Sharing the kinetic energy among the terms of the potential −2/√r + 4 ln r + r^(3/2)

In the continuum in three dimensions, H = −∇² + V(r) (ħ = 1, mass ½), with V(r) = −2/√r + 4 ln r + r^(3/2). Bound the lowest level E for ℓ = 0, ℓ = 4 and ℓ = 6 by splitting H into three one-term problems. Errors, in brackets, are relative to the kinetic energy.

Bounds are rounded outwards (lower ones down, upper ones up), and the scaled levels ε are rounded down. Errors come from the printed numbers.

Give each term a share x of T = −∇². The lowest level of a sum is at least the sum of the lowest levels, which by scaling are 2^(4/3) ε/x^(1/3) for −2/√r, 4[ε − ½ ln(4/x)] for 4 ln r and x^(3/7) ε for r^(3/2). Each ε is the level for coefficients of unit size. It depends on λ, where the centrifugal term is (λ² − ¼)/r². Validated node counts bound ε from below. The best shares make ⟨T⟩ equal in the pieces' own ground states. Next, λ²/r² can have its own shares y, so that a piece's kinetic part is proportional to x(−d²/dr² − 1/(4r²)) + yλ²/r², and its own λ is λ√(y/x). The best y make the pieces agree on ⟨1/r²⟩ too. Moments are uncertified, as is a piece's slack, which is its energy in the true state minus its lowest level. Errors are measured from the middle of the true level's interval.

For ℓ = 0, λ = 0.5, and the true level has −0.113213 < E < −0.113212, ⟨T⟩ ≈ 3.19 and ⟨1/r²⟩ ≈ 5.12. With ε = −0.438042, 1.04433 and 2.70809, equal shares give −1.592 − 0.792 + 1.691, or E ≥ −0.70 (18%), and ⟨T⟩ ≈ 1.59, 6.00 and 2.17. Shares 0.199, 0.629 and 0.172 give −1.8906 + 0.4775 + 1.2736, or E ≥ −0.140 (0.84%), with ⟨T⟩ ≈ 3.17, 3.18 and 3.17, and ⟨1/r²⟩ ≈ 5.62, 5.17 and 4.39. With both kinds of share:
term | x | y | own λ | ε | level | ⟨1/r²⟩ | share of slack
−2/√r | 0.17 | 0.238 | 0.59161 | −0.415809 | −1.8914 | 5.15 | 26%
4 ln r | 0.62 | 0.638 | 0.50721 | 1.05017 | 0.4720 | 5.14 | 7%
r^(3/2) | 0.21 | 0.124 | 0.38421 | 2.5213 | 1.2917 | 5.15 | 67%
This sums to E ≥ −0.128 (0.46%), so y removes 45% of the error. The radial function exp(−½(r/b)²) has ⟨H⟩ ≈ 1.5/b² − 2.04553/√b + 0.0729799 + 4 ln b + 1.27846b^(3/2). At b = 0.689 that is 3.160 − 2.464 − 1.417 + 0.731, so E ≤ 0.01 (3.9%). The radial function exp(−½(r/b)^1.5) has ⟨H⟩ ≈ 0.8463237/b² − 1.805491/√b + 1.127425 + 4 ln b + 2b^(3/2). At b = 0.516 that is 3.178609 − 2.513451 − 1.519169 + 0.741318, so E ≤ −0.11269 (0.016%).

For ℓ = 4, λ = 4.5, and the true level has 10.866363 < E < 10.866364, ⟨T⟩ ≈ 5.13 and ⟨1/r²⟩ ≈ 0.214. With ε = −0.159171, 2.49711 and 8.45069, equal shares give −0.578 + 5.019 + 5.277, or E ≥ 9.71 (23%), and ⟨T⟩ ≈ 0.578, 6.00 and 6.79. Shares 0.0649, 0.39 and 0.5451 give −0.9981 + 5.3326 + 6.5156, or E ≥ 10.850 (0.32%), with ⟨T⟩ ≈ 5.13, 5.13 and 5.12, and ⟨1/r²⟩ ≈ 0.223, 0.219 and 0.209. With both kinds of share:
term | x | y | own λ | ε | level | ⟨1/r²⟩
−2/√r | 0.038 | 0.0697 | 6.0945 | −0.132833 | −0.99560 | 0.214
4 ln r | 0.3 | 0.407 | 5.2414 | 2.63011 | 5.33991 | 0.214
r^(3/2) | 0.662 | 0.5233 | 4.0009 | 7.78147 | 6.52058 | 0.214
This sums to E ≥ 10.8648 (0.030%), so y removes 90% of the error. The radial function r⁴ exp(−½(r/b)^1.7) has ⟨H⟩ ≈ 3.3256811/b² − 1.1907828/√b + 4.2070791 + 4 ln b + 5.1537673b^(3/2). At b = 0.805 that is 5.1320259 − 1.3271946 + 3.3394271 + 3.7223622, so E ≤ 10.86663 (0.0052%).

For ℓ = 6, λ = 6.5, and the true level has 14.4433741 < E < 14.4433742, ⟨T⟩ ≈ 6.18 and ⟨1/r²⟩ ≈ 0.129. With ε = −0.127737, 2.82191 and 11.0528, equal shares give −0.464 + 6.318 + 6.902, or E ≥ 12.75 (27%), and ⟨T⟩ ≈ 0.464, 6.00 and 8.87. Shares 0.0478, 0.324 and 0.6282 give −0.8869 + 6.2610 + 9.0561, or E ≥ 14.430 (0.22%), with ⟨T⟩ ≈ 6.18, 6.17 and 6.18, and ⟨1/r²⟩ ≈ 0.134, 0.132 and 0.128. With both kinds of share:
term | x | y | own λ | ε | level | ⟨1/r²⟩
−2/√r | 0.026 | 0.0506 | 9.0678 | −0.104015 | −0.884732 | 0.129
4 ln r | 0.23 | 0.336 | 7.8563 | 2.99426 | 6.265099 | 0.129
r^(3/2) | 0.744 | 0.6134 | 5.9020 | 10.2866 | 9.062159 | 0.129
This sums to E ≥ 14.44252 (0.014%), so y removes 94% of the error. The radial function r⁶ exp(−½(r/b)^1.7) has ⟨H⟩ ≈ 4.30596335/b² − 1.07784355/√b + 4.9874971 + 4 ln b + 6.7900509b^(3/2). At b = 0.835 that is 6.1758591 − 1.1795395 + 4.2662029 + 5.1808706, so E ≤ 14.443394 (0.00032%).